Be³⁺ in an octant of a ball with a harmonic potential: local-energy bounds

In atomic units, H = −½∇² − 4/r + 0.125r² acts in the 3D continuum region r < 3, 0 < θ < π/2, 0 < φ < π/2, with ψ = 0 at r = 3 and ψ = 0 on the flat part of the boundary. Bound E, the lowest level with the angular factor sin²θ cos θ sin 2φ, from both sides. Levels are counted within that sector.

Bounds, including intermediate ones, are rounded outwards (lower ones down, upper ones up). Gaps and shortfalls come from the printed numbers.

The term 0.125r² is at least 0. Removing the wall at r = 3 lowers every level, to the Coulomb level n = 3 + 1 = 4, so E ≥ −4²/(2·4²) = −0.5000. A share 0.43 of the kinetic energy holds −4/r above its level n = 4, −0.5/0.43. The other 0.57 sees the empty cavity, whose lowest level exceeds 2.712, so E ≥ 0.57·2.712 − 0.5/0.43 ≥ 0.3830. The tangent 4/r ≤ (115/32)/r² + 128/115 turns the empty cavity's Bessel order 7/2 into 9/4. That function's first positive zero exceeds 5.451, so E ≥ 5.451²/18 − 128/115 ≥ 0.5377.

The angular factor is an eigenfunction of the angular Laplacian with eigenvalue −12. Put r = 3x and write the radial function as r³ f(x). On 0 < x < 1,
  Hf = [−4x f″ − 32f′ − (96 − 81x³)f]/(72x).
The boundary condition is f(1) = 0. If f > 0 inside, E lies between the extremes of the local energy e = Hf/f (Barta). For e to stay finite, f needs f′(0) = −3f(0) (the cusp) and f″(1) = −8f′(1).

For f = a₀ + a₁x + a₂x² + a₃x³ that means 3a₀ + a₁ = 0, a₀ + a₁ + a₂ + a₃ = 0 and 4a₁ + 9a₂ + 15a₃ = 0, so f = 1 − 3x + 3x² − x³ = (1 − x)(1 − 2x + x²). It has a multiple zero at an end, and gives no two-sided bound.

Degree 4 allows:
  f = (1 − x)(19 − 38x + 26x² − 6x³) = 19 − 57x + 64x² − 32x³ + 6x⁴,
  f′ = −57 + 128x − 96x² + 24x³,
  f″ = 128 − 192x + 72x²,
  72x·Hf = 864x − 2304x² + 3555x³ − 5193x⁴ + 5184x⁵ − 2592x⁶ + 486x⁷,
  e = (96 − 160x + 235x² − 342x³ + 234x⁴ − 54x⁵)/(152 − 304x + 208x² − 48x³).
Expand both polynomials in x^j(1 − x)^(5 − j):
j | numerator | denominator | ratio
0 | 96 | 152 | 0.632
1 | 320 | 456 | 0.702
2 | 555 | 512 | 1.084
3 | 363 | 272 | 1.335
4 | 95 | 72 | 1.319
5 | 9 | 8 | 1.125
The denominators are positive, so f has no other zero and e is a weighted mean of the ratios. Rows 0 and 3, rounded outwards, prove 0.631 ≤ E ≤ 1.335.

Degree 9 does better:
  f = (1 − x)(281 − 562x + 254x² + 151x³ + 8x⁴ − 318x⁵ + 289x⁶ − 105x⁷ + 14x⁸) = 281 − 843x + 816x² − 103x³ − 143x⁴ − 326x⁵ + 607x⁶ − 394x⁷ + 119x⁸ − 14x⁹,
  f′ = −843 + 1632x − 309x² − 572x³ − 1630x⁴ + 3642x⁵ − 2758x⁶ + 952x⁷ − 126x⁸,
  f″ = 1632 − 618x − 1716x² − 6520x³ + 18210x⁴ − 16548x⁵ + 6664x⁶ − 1008x⁷,
  72x·Hf = 22176x − 65976x² + 57817x³ + 23685x⁴ − 91992x⁵ + 87833x⁶ − 30879x⁷ − 29766x⁸ + 50511x⁹ − 31914x¹⁰ + 9639x¹¹ − 1134x¹²,
  e = (22176 − 43800x + 14017x² + 37702x³ − 54290x⁴ + 33543x⁵ + 2664x⁶ − 27102x⁷ + 23409x⁸ − 8505x⁹ + 1134x¹⁰)/(20232 − 40464x + 18288x² + 10872x³ + 576x⁴ − 22896x⁵ + 20808x⁶ − 7560x⁷ + 1008x⁸).
Expand both polynomials in x^j(1 − x)^(10 − j):
j | numerator | denominator | ratio
0 | 22176 | 20232 | 1.09609
1 | 177960 | 161856 | 1.09950
2 | 617737 | 564552 | 1.09421
3 | 1234158 | 1128312 | 1.09381
4 | 1579860 | 1438488 | 1.09828
5 | 1354049 | 1233000 | 1.09817
6 | 794949 | 725904 | 1.09512
7 | 319626 | 291744 | 1.09557
8 | 84505 | 76968 | 1.09792
9 | 13248 | 12096 | 1.09524
10 | 948 | 864 | 1.09722
Rows 3 and 1, rounded outwards, prove 1.09380 ≤ E ≤ 1.09950. Subdivision sharpens that to 1.09600 ≤ E ≤ 1.09723, with e least near x = 0.33.

The next level in the sector is Δ ≈ 2.83 higher. Polynomials fitted to flatten e about a numerical solution's energy, checked exactly, give:
degree | lower | upper | gap/Δ | seconds
5 | 0.91 | 1.26 | 0.12 | 0.007
7 | 1.087 | 1.105 | 0.0064 | 0.01
9 | 1.09618 | 1.09668 | 1.8e-4 | 0.02
11 | 1.096424 | 1.096435 | 3.9e-6 | 0.02
14 | 1.096429404 | 1.096429457 | 1.9e-8 | 0.03

At E ≈ 1.0964 the eigenfunction's series begins 1 − 3x + 2.90x² − 0.349x³ − 0.652x⁴ − 0.637x⁵, and f/281 begins 1 − 3x + 2.90x² − 0.367x³ − 0.509x⁴ − 1.16x⁵. The printed f of degree 9 has ⟨r⟩ ≈ 1.880, against 1.880 for the eigenfunction (both uncertified). Its bounds are 4.3e-4 Δ apart, while its mean energy agrees with E to 1e-8 Δ. The comparison bounds fall short of the best upper bound by 0.56 Δ (free atom), 0.25 Δ (shared kinetic energy) and 0.20 Δ (inverse-square tangent).

Local-energy bounds on the same level with ∂ψ/∂r = −σψ at r = 3:
σ | lower | upper
0 | 0.2602 | 0.2603
0.3 | 0.4034 | 0.4035
3 | 0.8593 | 0.8594
∞ (ψ = 0) | 1.0964 | 1.0965